At which order in the interaction does each density-matrix bound fail? Dimethyl disulfide (CH₃SSCH₃), (8e, 8o)

The model geometry is C2, with these bond lengths in Å: C1–S1, C2–S2 1.83; S1–S2 2.03; C1–H1, C2–H4 1.08; C1–H2, C2–H6 1.09; C1–H3, C2–H5 1.08. Angles: S2–S1–C1 102°, H1–C1–S1 109°, H2–C1–S1 110°, H3–C1–S1 106°. Dihedrals: C2–S2–S1–C1 90°, S2–S1–C1–H1 56°, H2–C1–S1–S2 −65°, H3–C1–S1–S2 175°. H is the Coulomb Hamiltonian of 8 electrons in the 8 active orbitals of a ¹A CASSCF/def2-SVP solution, with 21 inner orbitals (11 a, 10 b) kept full. The orbitals listed are the canonical Hartree–Fock orbitals of this H. This finite model is defined by its integrals in double precision, and its lower bounds say nothing about the continuum.

Orbitals (C2 labels; main atomic weights):
1 (a): σ(C–S, C–H); C 2p 35%, H3/H5 1s 31%, C 2s 17%
2 (b): σ(C1–H3, C2–H5); C 2p 37%, H3/H5 1s 33%
3 (b): σ(C–S); C 2p 46%, S 3p 41%
4 (a): σ(C–S, C–H); C 2p 47%, S 3p 38%
5 (b): σ*(C–S); S 3p 39%, C 2p 36%
6 (a): σ*(C–S); S 3p 40%, C 2p 35%
7 (b): σ*(C1–H3, C2–H5); H3/H5 1s 53%, C 2p 30%
8 (a): σ*(C1–H3, C2–H5); H3/H5 1s 52%, C 2p 30%

The determinant Φ with occupations |22220000⟩ lies at −873.9715 hartree. E is H's lowest singlet eigenvalue, in millihartree (mEh) from there, and −E will be called the correlation energy. Now let F be Φ's Fock operator and H(λ) = F + λ(H − F), with integrals again in double precision. E(λ) is its lowest singlet eigenvalue minus ⟨Φ|H(λ)|Φ⟩. How do the lower bounds on E(λ)/λ² depend on λ?

Energy bounds are rounded outwards (lower ones down, upper ones up). The gaps and percentages that follow come from the printed numbers, and are rounded up where marked ≤.

⟨H⟩ is linear in the one- and two-electron density matrices (the moments), so its minimum under conditions that every state obeys is a lower bound, here certified in interval arithmetic. The minimizing moments are called the optimum. With annihilators a, occupations n = a†a and their total N, ⟨B†B⟩ ≥ 0 for any linear combination B of monomials aa (D), a†a† (Q) or a†a (G). For aaa (T1) or a†aa (T2), the three-electron terms cancel in ⟨B†B + BB†⟩ ≥ 0. The moments are spin-invariant, and obey the sum rules ⟨X(N − 8)⟩ = ⟨XS_z⟩ = 0 for X = 1 or a†a.

The orbital energies are −699, −694, −540, −528, 447, 449, 707, 708 mEh. As λ → 0, E/λ² tends to the MP2 energy. In it, moving electrons i,j → a,b gives −c(x² + y² − xy)/Δ, with the repulsion integrals x = (i,a|j,b) and y = (i,b|j,a), the rise Δ in orbital energies, and c = 1, 2 or 4 orderings of the indices. The largest terms are:
3,4 → 5,6: (3,5|4,6) = 57 and (3,6|4,5) = 52, so −4×(57² + 52² − 57×52)/1964 = −6.1
1,2 → 7,8: (1,7|2,8) = 61 and (1,8|2,7) = 61, so −4×(61² + 61² − 61×61)/2808 = −5.3
2,4 → 7,8: (2,7|4,8) = −36 and (2,8|4,7) = −36, so −4×(36² + 36² − 36×36)/2637 = −2.0
3,3 → 5,5: (3,5|3,5) = 59, so −59²/1974 = −1.8
1,3 → 5,6: (1,5|3,6) = 29 and (1,6|3,5) = 32, so −4×(29² + 32² − 29×32)/2135 = −1.8
4,4 → 6,6: (4,6|4,6) = 57, so −57²/1954 = −1.7
1,3 → 7,8: (1,7|3,8) = 31 and (1,8|3,7) = 31, so −4×(31² + 31² − 31×31)/2654 = −1.4
From unrounded integrals, all terms add up to −50.28 (uncertified).

Bounds on E/λ², from above by the numerically exact full-CI state Ψ, with each gap as a share of that correlation energy. Pauli caps each spin orbital at one electron, and – was not solved.
λ | weight of Φ | upper | D+Pauli | DQ | DG | DQG | DQG+T1 | DQG+T1+T2
1/32 | 0.99998 | −50.7305 | −121253 (238914%) | −236.3 (366%) | −52.575 (3.6%) | −51.647 (1.8%) | −50.8267 (0.19%) | –
1/16 | 0.99991 | −51.1935 | −60823 (118710%) | −231.3 (352%) | −53.060 (3.6%) | −52.126 (1.8%) | −51.2803 (0.17%) | –
1/8 | 0.9996 | −52.1469 | −30617 (58613%) | −222.1 (326%) | −54.062 (3.7%) | −53.117 (1.9%) | −52.2161 (0.13%) | −52.1471 (≤ 0.00039%)
1/4 | 0.9984 | −54.1722 | −15533 (28573%) | −206.0 (280%) | −56.20 (3.7%) | −55.228 (1.9%) | −54.2186 (0.086%) | −54.1729 (0.0013%)
1/2 | 0.9926 | −58.7756 | −8032 (13566%) | −183.5 (212%) | −61.09 (3.9%) | −60.057 (2.2%) | −58.8591 (0.14%) | −58.7807 (0.0087%)
1 | 0.957 | −71.1191 | −4363 (6035%) | −1017 (1330%) | −74.40 (4.6%) | −73.15 (2.9%) | −71.488 (0.52%) | −71.1695 (0.071%)
2 | 0.526 | −127.727 | −2587 (1925%) | −1701 (1232%) | −135.72 (6.3%) | −133.81 (4.8%) | −129.478 (1.4%) | −128.444 (0.56%)
−1/2 | 0.9959 | −44.0237 | −11630 (26318%) | −384 (772%) | −45.621 (3.6%) | −44.845 (1.9%) | −44.331 (0.70%) | −44.0243 (0.0014%)
−1 | 0.987 | −39.2092 | −6613 (16766%) | −1873 (4677%) | −40.728 (3.9%) | −40.259 (2.7%) | −39.845 (1.6%) | −39.2395 (0.077%)
seconds at λ = 1 | – | – | 0.1 | 0.09 | 0.2 | 0.2 | 0.5 | 4.2

If a gap in E goes as λᵖ, then doubling λ multiplies the gap in E/λ² by 2ᵖ⁻².
conditions | λ | p
D+Pauli | 1/32 to 1/16 | 2 + log₂(60771.8065/121202.2695) = 1.0
DQ | 1/32 to 1/16 | 2 + log₂(180.1065/185.5695) = 2.0
DG | 1/32 to 1/16 | 2 + log₂(1.8665/1.8445) = 2.0
DQG | 1/32 to 1/16 | 2 + log₂(0.9325/0.9165) = 2.0
DQG+T1 | 1/32 to 1/16 | 2 + log₂(0.0868/0.0962) = 1.9
DQG+T1+T2 | 1/2 to 1 | 2 + log₂(0.0504/0.0051) = 5.3
To judge by these couplings: D+Pauli fails already at first order; DQ, DG, DQG and DQG+T1 get the second-order (MP2) term wrong; DQG+T1+T2 has an error that falls much faster than λ².

An eigenvalue is the least value of a condition's mean square over B with coefficients of norm 1. These are uncertified, like the moments below (– if above −10⁻⁵).
λ | 1/8 | 1/4 | 1/2 | 1 | 2 | −1/2 | −1
G at the DQ optimum | −0.0065 | −0.023 | −0.060 | −3.0 | −3.0 | −0.24 | −3.0
T1 at the DQG optimum | −0.00004 | −0.00017 | −0.00072 | −0.0037 | −0.067 | −0.00053 | −0.0015
T2 at the DQG optimum | −0.00009 | −0.00041 | −0.0020 | −0.0089 | −0.12 | −0.0011 | −0.0031

At λ = 1/4, the DQ optimum violates G, for example on orbitals 1 [σ(C–S, C–H)], 2 [σ(C1–H3, C2–H5)], 3 [σ(C–S)] and 4 [σ(C–S, C–H)]. Take B₁ = a†₂↑a₄↑ and B₂ = a†₁↑a₃↑.
rounded mean of | Ψ | DQ
B₁†B₁ = (1−n₂↑)n₄↑ = n₄↑ − n₂↑n₄↑ | 0.0003 | −0.0005
B₂†B₂ = (1−n₁↑)n₃↑ = n₃↑ − n₁↑n₃↑ | 0.0003 | −0.0005
B₁†B₂ = a†₄↑a₂↑a†₁↑a₃↑ = −a†₁↑a†₄↑a₃↑a₂↑ | 0.0000 | 0.0017
The last column's −0.0005 for B₁ is already impossible, and the cross term makes it worse. For B = B₁ − B₂, ⟨B†B⟩ = −0.0005 − 0.0005 − 2×0.0017 = −0.0044, against 0.0006 in Ψ.

At λ = 1/4, the DQG optimum violates T1, for example on orbitals 1 [σ(C–S, C–H)], 2 [σ(C1–H3, C2–H5)], 5, 6 [σ*(C–S)] and 7, 8 [σ*(C1–H3, C2–H5)]. Take B₁ = a₆↑a₅↑a₂↑, B₂ = a₇↑a₅↑a₁↑ and B₃ = a₈↑a₅↑a₂↑ (braces are anticommutators).
rounded mean of | Ψ | DQG
{B₁†, B₁} = n₂↑n₅↑n₆↑ + (1−n₂↑)(1−n₅↑)(1−n₆↑) = 1 − n₂↑ − n₅↑ − n₆↑ + n₂↑n₅↑ + n₂↑n₆↑ + n₅↑n₆↑ | 0.000224 | 0.000205
{B₂†, B₂} = n₁↑n₅↑n₇↑ + (1−n₁↑)(1−n₅↑)(1−n₇↑) | 0.000178 | 0.000156
{B₃†, B₃} = n₂↑n₅↑n₈↑ + (1−n₂↑)(1−n₅↑)(1−n₈↑) | 0.000174 | 0.000050
{B₁†, B₂} = [n₅↑ + (1−n₅↑)]a†₂↑a†₆↑a₇↑a₁↑ = a†₂↑a†₆↑a₇↑a₁↑ | 0.000057 | 0.000093
{B₁†, B₃} = [n₂↑n₅↑ − (1−n₂↑)(1−n₅↑)]a†₆↑a₈↑ = −(1 − n₂↑ − n₅↑)a†₆↑a₈↑ | 0.000053 | 0.000085
{B₂†, B₃} = [n₅↑ + (1−n₅↑)]a†₁↑a†₇↑a₈↑a₂↑ = a†₁↑a†₇↑a₈↑a₂↑ | −0.000121 | −0.000052
For B = B₁ − B₂ − 2B₃, the last column gives ⟨B†B + BB†⟩ = 0.000205 + 0.000156 + 4×0.000050 − 2×0.000093 − 4×0.000085 − 4×0.000052 = −0.000173, against 0.000288 in Ψ.

At λ = 1/4, the DQG optimum violates T2, for example on orbitals 1, 4 [σ(C–S, C–H)], 5 [σ*(C–S)] and 7 [σ*(C1–H3, C2–H5)]. Take B₁ = a†₅↓a₇↑a₄↑, B₂ = a†₇↓a₅↑a₄↑ and B₃ = a†₅↓a₇↑a₁↑, with {B₂†, B₃} = 0.
rounded mean of | Ψ | DQG
{B₁†, B₁} = n₄↑(1−n₅↓)n₇↑ + (1−n₄↑)n₅↓(1−n₇↑) = n₅↓ − n₄↑n₅↓ + n₄↑n₇↑ − n₅↓n₇↑ | 0.000397 | 0.000232
{B₂†, B₂} = n₄↑n₅↑(1−n₇↓) + (1−n₄↑)(1−n₅↑)n₇↓ | 0.000326 | 0.000226
{B₃†, B₃} = n₁↑(1−n₅↓)n₇↑ + (1−n₁↑)n₅↓(1−n₇↑) | 0.000260 | 0.000106
{B₁†, B₂} = −[n₄↑ + (1−n₄↑)]a†₇↑a†₇↓a₅↓a₅↑ = −a†₇↑a†₇↓a₅↓a₅↑ | −0.000027 | −0.000117
{B₁†, B₃} = [(1−n₅↓)n₇↑ − n₅↓(1−n₇↑)]a†₄↑a₁↑ = −(n₅↓ − n₇↑)a†₄↑a₁↑ | 0.000144 | 0.000161
For B = 2B₁ + B₂ − 2B₃, the last column gives ⟨B†B + BB†⟩ = 4×0.000232 + 0.000226 + 4×0.000106 − 4×0.000117 − 8×0.000161 = −0.000178, against 0.001694 in Ψ.

At λ = 2, the DQ optimum violates G, for example on orbitals 5, 6 [σ*(C–S)] and 7, 8 [σ*(C1–H3, C2–H5)]. Take B₁ = a†₆↑a₇↓ and B₂ = a†₅↑a₈↓.
rounded mean of | Ψ | DQ
B₁†B₁ = (1−n₆↑)n₇↓ = n₇↓ − n₆↑n₇↓ | 0.090 | −0.215
B₂†B₂ = (1−n₅↑)n₈↓ = n₈↓ − n₅↑n₈↓ | 0.089 | −0.216
B₁†B₂ = a†₇↓a₆↑a†₅↑a₈↓ = −a†₅↑a†₇↓a₈↓a₆↑ | 0.007 | −1.191
The last column's −0.216 for B₂ is already impossible, and the cross term makes it worse. For B = B₁ + B₂, ⟨B†B⟩ = −0.215 − 0.216 − 2×1.191 = −2.813, against 0.193 in Ψ.

At λ = −1, the DG optimum violates Q, for example on orbitals 1 [σ(C–S, C–H)], 2 [σ(C1–H3, C2–H5)] and 7, 8 [σ*(C1–H3, C2–H5)]. Take B₁ = a†₇↑a†₈↓, B₂ = a†₇↓a†₈↑, B₃ = a†₁↑a†₂↓ and B₄ = a†₁↓a†₂↑.
rounded mean of | Ψ | DG
B₁†B₁ = (1−n₇↑)(1−n₈↓) = 1 − n₇↑ − n₈↓ + n₇↑n₈↓ | 0.9953 | 0.9953
B₂†B₂ = (1−n₇↓)(1−n₈↑) = 1 − n₇↓ − n₈↑ + n₇↓n₈↑ | 0.9953 | 0.9953
B₃†B₃ = (1−n₁↑)(1−n₂↓) = 1 − n₁↑ − n₂↓ + n₁↑n₂↓ | 0.0009 | 0.0008
B₄†B₄ = (1−n₁↓)(1−n₂↑) = 1 − n₁↓ − n₂↑ + n₁↓n₂↑ | 0.0009 | 0.0008
B₁†B₂ = a₈↓a₇↑a†₇↓a†₈↑ = a†₇↓a†₈↑a₈↓a₇↑ | −0.0010 | −0.0009
B₁†B₃ = a₈↓a₇↑a†₁↑a†₂↓ = a†₁↑a†₂↓a₈↓a₇↑ | 0.0165 | 0.0181
B₁†B₄ = a₈↓a₇↑a†₁↓a†₂↑ = a†₁↓a†₂↑a₈↓a₇↑ | −0.0166 | −0.0180
B₂†B₃ = a₈↑a₇↓a†₁↑a†₂↓ = a†₁↑a†₂↓a₈↑a₇↓ | −0.0166 | −0.0180
B₂†B₄ = a₈↑a₇↓a†₁↓a†₂↑ = a†₁↓a†₂↑a₈↑a₇↓ | 0.0165 | 0.0181
B₃†B₄ = a₂↓a₁↑a†₁↓a†₂↑ = a†₁↓a†₂↑a₂↓a₁↑ | −0.0008 | 0.0003
For B = B₁ − B₂ − 19B₃ + 19B₄, the last column gives ⟨B†B⟩ = 0.9953 + 0.9953 + 361×0.0008 + 361×0.0008 + 2×0.0009 − 38×0.0181 − 38×0.0180 − 38×0.0180 − 38×0.0181 − 722×0.0003 = −0.3902, against 0.7044 in Ψ.

The DQ gap is 288 times the DG gap with repulsion (λ = 1), and 1207 times it with attraction (λ = −1).